Stability against breakup of π⁺ π⁺ π⁻ μ⁻

Four point charges move in continuous three-dimensional space, with H = Σ pᵢ²/2mᵢ + Σᵢ<ⱼ qᵢqⱼ/rᵢⱼ and ħ = 1. Particles 1 to 4 are π⁺, π⁺, π⁻, μ⁻, with charges +1, +1, −1, −1 and masses 1.321, 1.321, 1.321, 1 in muon masses, so that energies are in muonic hartree. Only Coulomb forces act, and nothing decays. E is the bottom of the spectrum, at zero total momentum, with identical particles symmetric in space. Labels such as 13 name groups of particles. Is there a bound state, and by how much?

All bounds are rounded outwards (lower ones down, upper ones up), with T and the required −V rounded up. Percentages come from the printed numbers and, except the first trial function's, are rounded down.

By the HVZ theorem the continuum starts at the lowest breakup into two fragments. A trial energy proves binding only against lower bounds on those. A fragment with no attraction counts as 0, and a pair with attraction −g/r and ν = 1/mᵢ + 1/mⱼ has −g²/(2ν). Triples are bounded below by a verified local energy (Barta) or by their pairs. Upper bounds come from Gaussians or from their own breakups. Rounded outwards:
13 (π⁺ π⁻), 23: g = 1, ν = 1/1.321 + 1/1.321, energy −0.33025
14 (π⁺ μ⁻), 24: g = 1, ν = 1/1.321 + 1, energy [−0.28458, −0.28457]
123 (π⁺ π⁺ π⁻): [−0.34790, −0.34610], at least 4.7% below its pair 13
124 (π⁺ π⁺ μ⁻): [−0.30100, −0.29912], at least 5.1% below its pair 14
134 (π⁺ π⁻ μ⁻), 234: [−0.33297, −0.33100], at least 0.22% below its pair 13

The breakups, up to symmetry, are:
fragments | their charges | energy
13 + 24 | 0, 0 | [−0.61483, −0.61482]
123 + 4 | +1, −1 | [−0.34790, −0.34610]
134 + 2 | −1, +1 | [−0.33297, −0.33100]
124 + 3 | +1, −1 | [−0.30100, −0.29912]
12 + 34 | +2, −2 | 0
The lowest is 13 + 24.

A first trial function is exp(−Σ aᵢⱼrᵢⱼ²), with a₁₃ = a₂₃ = 0.054, a₁₄ = a₂₄ = 0.038 and the rest zero. Its kinetic energy is (3/2)Σaν ≈ (3/2)(2 × 0.054 × 1.514 + 2 × 0.038 × 1.757) ≈ 0.446. Each ⟨1/r⟩ is √(8/(πΩ)), where Ω is the pair's resistance in a network of conductances aᵢⱼ: Ω₁₂ = 21.74, Ω₁₃ = Ω₂₃ = 14.69, Ω₁₄ = Ω₂₄ = 18.59, Ω₃₄ = 22.42. The potential energy is 0.3422 − 2 × 0.4164 − 2 × 0.3701 + 0.3370 ≈ −0.894. The total, about −0.448, is 27% short of −0.61483.

Sums of such Gaussians, symmetrized and with every aᵢⱼ locally optimized as a random search adds terms, under a growing cap on their widths, give in ball arithmetic the upper bounds U. Margins are relative, and rounded down.
Gaussians | U | margin below −0.61483 | seconds
1 | −0.520 | −15.5% | 0.06
3 | −0.596 | −3.07% | 0.2
8 | −0.623 | 1.32% | 0.6
20 | −0.63240 | 2.85% | 2.4
60 | −0.63451 | 3.20% | 5.7
200 | −0.63468 | 3.22% | 20

U first passes −0.61483 with eight Gaussians. The system is bound, by at least 0.0198. A separate splitting of H into triples gives E ≥ −0.7113, so the binding energy is at most 0.0965.

In the last trial state (⟨1/r⟩ is rounded so as to raise the energy, and ⟨r⟩ is uncertified):
pairs | qᵢqⱼ | ⟨1/r⟩ | ⟨r⟩ | ⟨r⟩ of the pair alone
12 | +1 | 0.27351 | 4.86 | –
13, 23 | −1 | 0.47964 | 3.52 | 2.27
14, 24 | −1 | 0.42680 | 3.79 | 2.64
34 | +1 | 0.27003 | 4.94 | –
Its potential energy is thus V ≤ −1.2693, and its kinetic energy is found to be T ≤ 0.19739/m₁ + 0.19739/m₂ + 0.22452/m₃ + 0.16589/m₄. For other masses the same state, best dilated, gives E ≤ −V²/(4T). That proves binding if it's below each breakup whose fragments don't have opposite charges, since a 1/r tail binds any that do. For example:
change | T | E ≤ | those breakups ≥ | verdict
m₁ × 0.8 | 0.67206 | −0.5993 | −0.5872 (14 + 23) | bound
m₁ × 1.25 | 0.60482 | −0.6659 | −0.6516 (13 + 24) | bound
m₃ × 0.8 | 0.67720 | −0.5947 | −0.5782 (13 + 24) | bound
m₃ × 1.25 | 0.60071 | −0.6705 | −0.6516 (13 + 24) | bound
m₄ × 0.8 | 0.67618 | −0.5956 | −0.5794 (13 + 24) | bound
m₄ × 1.25 | 0.60153 | −0.6695 | −0.6514 (13 + 24) | bound
m₁ and m₂ × 0.8 | 0.70942 | −0.5677 | −0.5505 (13 + 24) | bound
m₁ and m₂ × 1.25 | 0.57494 | −0.7005 | −0.6784 (13 + 24) | bound
At the original masses it's enough that −V ≥ 1.2494 > √(4 × 0.63471 × 0.61483). The repulsions add up to at most 0.5436 and can only raise thresholds, so they could all be 3.6% stronger.

Suppose that only one level of the trial state's symmetry lay below ρ = −0.61483, which isn't proved. With the state's variance of 0.00718 and ρ − U ≥ 0.0198, Temple's inequality would give E ≥ −0.6346857 − 0.00718/0.0198 ≥ −0.998, no better than −0.7113. A further calculation, which weights the residual by the inverse kinetic energy (Lehmann and Goerisch), would give −0.635204. Without the hypothesis, this shows only that some level lies between that value and ρ.